Limits on short-range order in an alloy on the tetragonal lattice of chains

The infinite tetragonal lattice of chains consists of the integer points (x, y, z), with metric R² = 3x² + 3y² + z². A fraction θ of the sites hold solute atoms (n = 1), and the rest host atoms (n = 0). Each symmetry class of pairs has a mean P = ⟨nᵢnⱼ⟩ and a Warren–Cowley parameter α = (P − θ²)/(θ − θ²).

class | R² | example | pairs per site
1 | 1 | (0,0,0) to (0,0,1) | 1
2 | 3 | (0,0,0) to (1,0,0) | 2
3 | 4 | (0,0,0) to (1,0,1), Δz = ±1 | 4

Bound α₃ from both sides, over all arrangements with (θ, α₁, α₂) = (1/2, 0.7, −0.15), (1/2, 0.15, 0.5), (2/5, −0.6, 0.35), (1/4, −0.15, 0) or (1/4, −0.1, −0.15).

An inequality that holds in every state of a small cluster can be averaged over all the cluster's symmetry images. That makes it a linear constraint on the moments (θ, P₁, P₂, P₃) in any configuration, periodic or not. Below, a, b, c, … are the values on a cluster's sites, in order, and brackets give the classes of their pairs. Coexisting domains of periodic structures attain any weighted mean of their moments.

For (1/2, 0.7, −0.15), P = (1 + α)/4.
Trivially P₁ ≥ 0, so α₁ ≥ −1. Let I be solute atoms only where x + y + z ≡ 0 mod 2 (2-site cell, space group I4/mmm), with moments (1/2, 0, 0, 1/2). Pure I attains it.
On the pair a (0,0,0), b (0,0,1) [in class 1], L₁ = ⟨b(1−a)⟩ = θ − P₁ ≥ 0.
P₁ = θ − L₁ ≤ 1/2, so α₁ ≤ 1. Let II be the pure host, with moments (0, 0, 0, 0). Let III be the pure solute, with moments (1, 1, 1, 1). The mixture (1/2) II + (1/2) III attains it.

Now fix α₁ = 0.7, so that P₁ = 17/40.
Trivially P₂ ≥ 0, so α₂ ≥ −1. Let IV be solute atoms only where 5x + 5y + z ≡ 0, 1, 2, 4, 8 mod 10 (10-site cell, space group I4/mmm), with moments (1/2, 1/5, 0, 3/10). Let V be solute atoms only where x + y ≡ 0 mod 2 (2-site cell, space group P4/mmm), with moments (1/2, 1/2, 0, 0). The mixture (1/4) IV + (3/4) V attains it.
On (0,0,0), (1,0,0) [in class 2], L₂ = ⟨b(1−a)⟩ = θ − P₂ ≥ 0.
P₂ = θ − L₂ ≤ 1/2, so α₂ ≤ 1. Let VI be solute atoms only where z ≡ 0 mod 2 (2-site cell, space group P4/mmm), with moments (1/2, 0, 1/2, 0). The mixture (17/40) II + (3/20) VI + (17/40) III attains it.

Now fix α₂ = −0.15, so that P₁ = 17/40 and P₂ = 17/80.
On the right triangle a (0,0,0), b (1,0,0), c (0,0,1) [ac in class 1; ab in 2; bc in 3], the integer N = b+c−a has ⟨N⟩ = θ and ⟨N²⟩ = 3θ − 2P₁ − 2P₂ + 2P₃, so N(N−1) ≥ 0 gives L₃ = θ − P₁ − P₂ + P₃ ≥ 0.
P₃ = P₁ + P₂ + L₃ − θ ≥ 11/80, so α₃ ≥ −9/20. The mixture (11/80) II + (3/20) VI + (23/40) V + (11/80) III attains it.
On the sites of L₃, (a+b−c)(a+b−c−1) ≥ 0 gives L₄ = θ − P₁ + P₂ − P₃ ≥ 0.
P₃ = θ − P₁ + P₂ − L₄ ≤ 23/80, so α₃ ≤ 3/20. The mixture (17/80) II + (3/20) I + (17/40) V + (17/80) III attains it. These bounds on α₃ span 30% of a lone pair's range, −1 to 1.

For (1/2, 0.15, 0.5), P = (1 + α)/4, so P₁ = 23/80 and P₂ = 3/8.
P₃ = P₁ + P₂ + L₃ − θ ≥ 13/80, so α₃ ≥ −7/20. The mixture (13/80) II + (17/40) VI + (1/4) V + (13/80) III attains it.
On the sites of L₃, (a−b+c)(a−b+c−1) ≥ 0 gives L₅ = θ + P₁ − P₂ − P₃ ≥ 0.
P₃ = θ + P₁ − P₂ − L₅ ≤ 33/80, so α₃ ≤ 13/20. The mixture (23/80) II + (1/4) I + (7/40) VI + (23/80) III attains it. These bounds on α₃ span 50% of a lone pair's range, −1 to 1.

For (2/5, −0.6, 0.35), P = (4 + 6α)/25, so P₁ = 2/125 and P₂ = 61/250.
On the rectangle a (0,0,0), b (1,0,0), c (0,0,1), d (1,0,1) [ac, bd in 1; ab, cd in 2; ad, bc in 3], N = a+b+c+d has ⟨N⟩ = 4θ and ⟨N²⟩ = 4θ + 4P₁ + 4P₂ + 4P₃, so (N−1)(N−2) ≥ 0 gives L₆ = 1 − 4θ + 2P₁ + 2P₂ + 2P₃ ≥ 0.
P₃ = (4θ + L₆ − 1 − 2P₁ − 2P₂)/2 ≥ 1/25, so α₃ ≥ −1/2. Let VII be solute atoms only where 2x + 2y + z ≡ 0 mod 4 (4-site cell, space group I4/mmm), with moments (1/4, 0, 0, 0). The mixture (2/5) VII + (2/25) I + (61/125) VI + (4/125) V attains it.
P₃ = θ + P₁ − P₂ − L₅ ≤ 43/250, so α₃ ≤ 1/20. The mixture (27/125) II + (39/125) I + (57/125) VI + (2/125) III attains it. These bounds on α₃ span 33% of a lone pair's range, −2/3 to 1.

For (1/4, −0.15, 0), P = (1 + 3α)/16, so P₁ = 11/320 and P₂ = 1/16.
Trivially P₃ ≥ 0, so α₃ ≥ −1/3. The mixture (31/160) II + (49/80) VII + (1/8) VI + (11/160) V attains it.
P₃ = θ + P₁ − P₂ − L₅ ≤ 71/320, so α₃ ≤ 17/20. The mixture (171/320) II + (3/8) I + (9/160) VI + (11/320) III attains it. These bounds on α₃ span 89% of a lone pair's range, −1/3 to 1.

For (1/4, −0.1, −0.15), P = (1 + 3α)/16, so P₁ = 7/160 and P₂ = 11/320.
Trivially P₃ ≥ 0, so α₃ ≥ −1/3. The mixture (5/32) II + (11/16) VII + (11/160) VI + (7/80) V attains it.
P₃ = θ − P₁ + P₂ − L₄ ≤ 77/320, so α₃ ≤ 19/20. The mixture (171/320) II + (33/80) I + (3/160) V + (11/320) III attains it. These bounds on α₃ span 96% of a lone pair's range, −1/3 to 1.

The searches whose results were kept took 0.02 s, with candidate clusters and inequalities already listed.